Exactly solvable pieces for the spin-1/2 Heisenberg model on the pendant-spin octahedral lattice, J = (1, 3/4)

Spins 1/2 sit on the infinite octahedral lattice with one extra site hanging from every site. Its 3D cell has six sites (A1 to A3, B1 to B3), and A2(−1,0,0) is A2 shifted by (−1,0,0) cells. Each cell's 15 bonds form two symmetry classes:
class 1, J₁ = 1: A1–A2, A1–A2(−1,0,0), A1–A2(0,0,1), A1–A2(−1,0,1), A1–A3, A1–A3(−1,0,0), A1–A3(0,1,0), A1–A3(−1,1,0), A2–A3, A2–A3(0,1,0), A2–A3(0,0,−1), A2–A3(0,1,−1) (making a connected net)
class 2, J₂ = 3/4: A1–B1, A2–B2, A3–B3 (to the pendant sites, making dimers)
H = Σ J Sᵢ·Sⱼ counts each bond once, with ħ = 1. Bound the ground-state energy per site, e.

Decimal bounds are rounded outwards (lower ones down, upper ones up). Gaps and percentages come from the printed numbers.

Let cₖ be the mean of ⟨S·S⟩ over class k. The classes have 2 and 1/2 bonds per site, so e = 2c₁ + (3/8)c₂. An operator inequality on a small piece, averaged over its symmetry copies, constrains c₁ and c₂ in any state. Minimizing e under such constraints gives a lower bound. A piece's sites are numbered as listed, and a sum of spins shares its letter with its quantum number.

Single bonds allow −3/4 ≤ c₁, c₂ ≤ 1/4, so e ≥ −57/32, with the optimum c = (−3/4, −3/4).

Stars.
(a) On the four-arm star {A1, A2, A3, B1, A2(−1,0,0)}, K = S₂+S₃+S₄+S₅ and T = S₁+K give S₁·K = (1/2)T(T+1) − (1/2)K(K+1) − 3/8, with minimum −3/2 at (K, T) = (2, 3/2) (next −1 at (1, 1/2), then 0 at (0, 1/2)). Its bonds 1–2, 1–3, 1–5 (class 1) and 1–4 (class 2) give 3c₁ + c₂ ≥ −3/2, which the last optimum's −3 violates.
(b) On the nine-arm star {A1, A2, A3, B1, A2(−1,0,0), A2(0,0,1), A3(−1,0,0), A3(0,1,0), A2(−1,0,1), A3(−1,1,0)}, K = S₂+…+S₁₀ and T = S₁+K give S₁·K = (1/2)T(T+1) − (1/2)K(K+1) − 3/8, with minimum −11/4 at (K, T) = (9/2, 4) (next −9/4 at (7/2, 3), then −7/4 at (5/2, 2)). Its bonds 1–2, 1–3, 1–5, 1–6, 1–7, 1–8, 1–9, 1–10 (class 1) and 1–4 (class 2) give 8c₁ + c₂ ≥ −11/4, which the last optimum's −27/4 violates.
By (a) and (b), e = (1/5)(3c₁ + c₂) + (7/40)(8c₁ + c₂) ≥ −3/10 − 77/160 = −25/32, now at c = (−1/4, −3/4).

Simplices.
(c) On the triangle {A1, A2, A3}, T = S₁+S₂+S₃ gives S₁·S₂ + S₁·S₃ + S₂·S₃ = (1/2)T(T+1) − 9/8, with minimum −3/4 at T = 1/2 (next 3/4 at 3/2). Its three bonds of class 1 give 3c₁ ≥ −3/4, which the last optimum's −3/4 just meets.
They gain nothing, as c = (−1/4, −3/4) still satisfies the one inequality kept for these pieces.

Complete multipartite pieces gain nothing, as c = (−1/4, −3/4) still satisfies the one inequality kept for these pieces: 8c₁ ≥ −2, from equal weights on the square pyramid {A1, A2, A2(0,0,1), A3, A3(0,1,0)}.

Pieces with weighted inner bonds.
(d) On the 5-site piece {A1, B1, A3, A2, A2(0,0,1)}, K = S₄+S₅, L = S₃+K, M = S₂+L and T = S₁+M give 3S₁·M + S₃·K = (3/2)T(T+1) − (3/2)M(M+1) + (1/2)L(L+1) − (1/2)K(K+1) − 3/2, with minimum −4 at (K, L, M, T) = (1, 1/2, 1, 1/2) and (1, 3/2, 2, 3/2) (next −3 at (0, 1/2, 1, 1/2)). Its bonds 1–3, 1–4, 1–5, 3–4, 3–5 (class 1) and 1–2 (class 2), counted with their weights, give 11c₁ + 3c₂ ≥ −4, which the last optimum's −5 violates.
(e) On the four-triangle windmill {A1, A2, A3(0,1,0), A3, A2(0,0,1), A2(−1,0,0), A3(−1,1,0), A3(−1,0,0), A2(−1,0,1)}, K = S₂+S₃, L = S₄+S₅, M = S₆+S₇, N = S₈+S₉, P = K+L+M+N and T = S₁+P give 2S₁·P + S₈·S₉ + S₆·S₇ + S₄·S₅ + S₂·S₃ = T(T+1) − P(P+1) + (1/2)N(N+1) + (1/2)M(M+1) + (1/2)L(L+1) + (1/2)K(K+1) − 15/4, with minimum −4 at (K, L, M, N, P, T) = (0, 0, 0, 1, 1, 1/2), (0, 0, 1, 1, 2, 3/2), (0, 1, 1, 1, 3, 5/2) and (1, 1, 1, 1, 4, 7/2) (next −3), up to swapping like groups of sites. Its twelve bonds of class 1, counted with their weights, give 20c₁ ≥ −4, which the last optimum's −5 violates.
By (d) and (e), e = (1/8)(11c₁ + 3c₂) + (1/32)(20c₁) ≥ −1/2 − 1/8 = −5/8, now at c = (−1/5, −3/5).

Trial states give upper bounds.
Point the spins in a plane, with A1 at 0°, A2 at 120°, A3 at 240°, B1 at 180°, B2 at 300°, B3 at 60° in every cell. Then c₁ = (1/4)cos 120° and c₂ = (1/4)cos 180°, so e ≤ −11/32 = −0.34375.
Put A3, B1 and B2 down and A1, A2 and B3 up in every cell. Then 8 of 12 and 3 of 3 bonds are antiparallel, so c = (−1/12, −1/4) and e ≤ −25/96 < −0.2604.
On each antiparallel bond, with i up and j down, now apply exp(−2iθ SˣᵢSʸⱼ), and write s = sin θ, u = cos θ. These gates commute, and a partner of spin S shortens a site's mean spin by u^(2S). Summing 2S over a site's partners gives m = 5 (A1, A2), 9 (A3) and 1 (B1, B2, B3). With g = uᵐ⁻¹, a gated bond's ⟨S·S⟩ is multiplied by gᵢgⱼ + s(gᵢ + gⱼ), and any other's by u^(2S) for each partner that its ends don't share:
  c₁ = (1/12)u⁶ − (1/6)u¹² − (1/6)su⁴ − (1/6)su⁸
  c₂ = −(1/6)u⁴ − (1/12)u⁸ − (1/4)s − (1/6)su⁴ − (1/12)su⁸
At s = 0.21, c ≈ (−0.115568, −0.320961) and e ≤ −0.3514.
Or isolate the bonds {A1, B1}, {A2, B2} and {A3, B3}, repeated in every cell. Rotation-averaged ground states make all other bonds vanish. So e ≤ (−3 × 9/16)/6 = −9/32 = −0.28125.

Each row keeps the pieces above it, except in the last column. Gaps run from the exact fractions above to the −0.3514 of the gated state, relative to its magnitude.
pieces added | inequalities kept for these pieces (the strongest for each left side) | e ≥ | gap | e ≥ from these and single bonds
single bonds | 4 | −1.7813 | 407% | −1.7813
stars | 5 | −0.7813 | 122% | −0.7813
simplices | 1 | −0.7813 | 122% | −0.7813
complete multipartite pieces | 1 | −0.7813 | 122% | −0.7813
pieces with weighted inner bonds | 8 | −0.6250 | 78% | −0.6250
The last column also rests on:
  for simplices, e = (3/8)c₂ + (2/3)(3c₁) ≥ −9/32 − 1/2 = −25/32
  for complete multipartite pieces, e = (3/8)c₂ + (1/4)(8c₁) ≥ −9/32 − 1/2 = −25/32
Of the inequalities kept in all rows together, nine aren't printed above, as no bound in the table needs them.

So −0.6250 ≤ e ≤ −0.3514. The gated state leaves slack 1.7659 in (d) and 1.6886 in (e). Multiplied by 1/8 and 1/32, that is 81% and 19% of the gap of 0.2736. With e ≤ −0.3514, single bonds and the lettered inequalities force −0.200 ≤ c₁ ≤ −0.035; c₂ ≤ 0.130.

Varying J₂ alone also uses:
  5c₁ + 2c₂ ≥ −9/4, from weights 2 (1–2, 1–3, 1–4) and 1 (3–4) on the tailed triangle {A1, B1, A2, A3}
The bound is then a broken line:
J₂ | optimal c | e ≥
0 to 12/11 | (−1/5, −3/5) | −2/5 − (3/10)J₂
12/11 to 8/5 | (−5/28, −19/28) | −5/14 − (19/56)J₂
8/5 to 2 | (−3/20, −3/4) | −3/10 − (3/8)J₂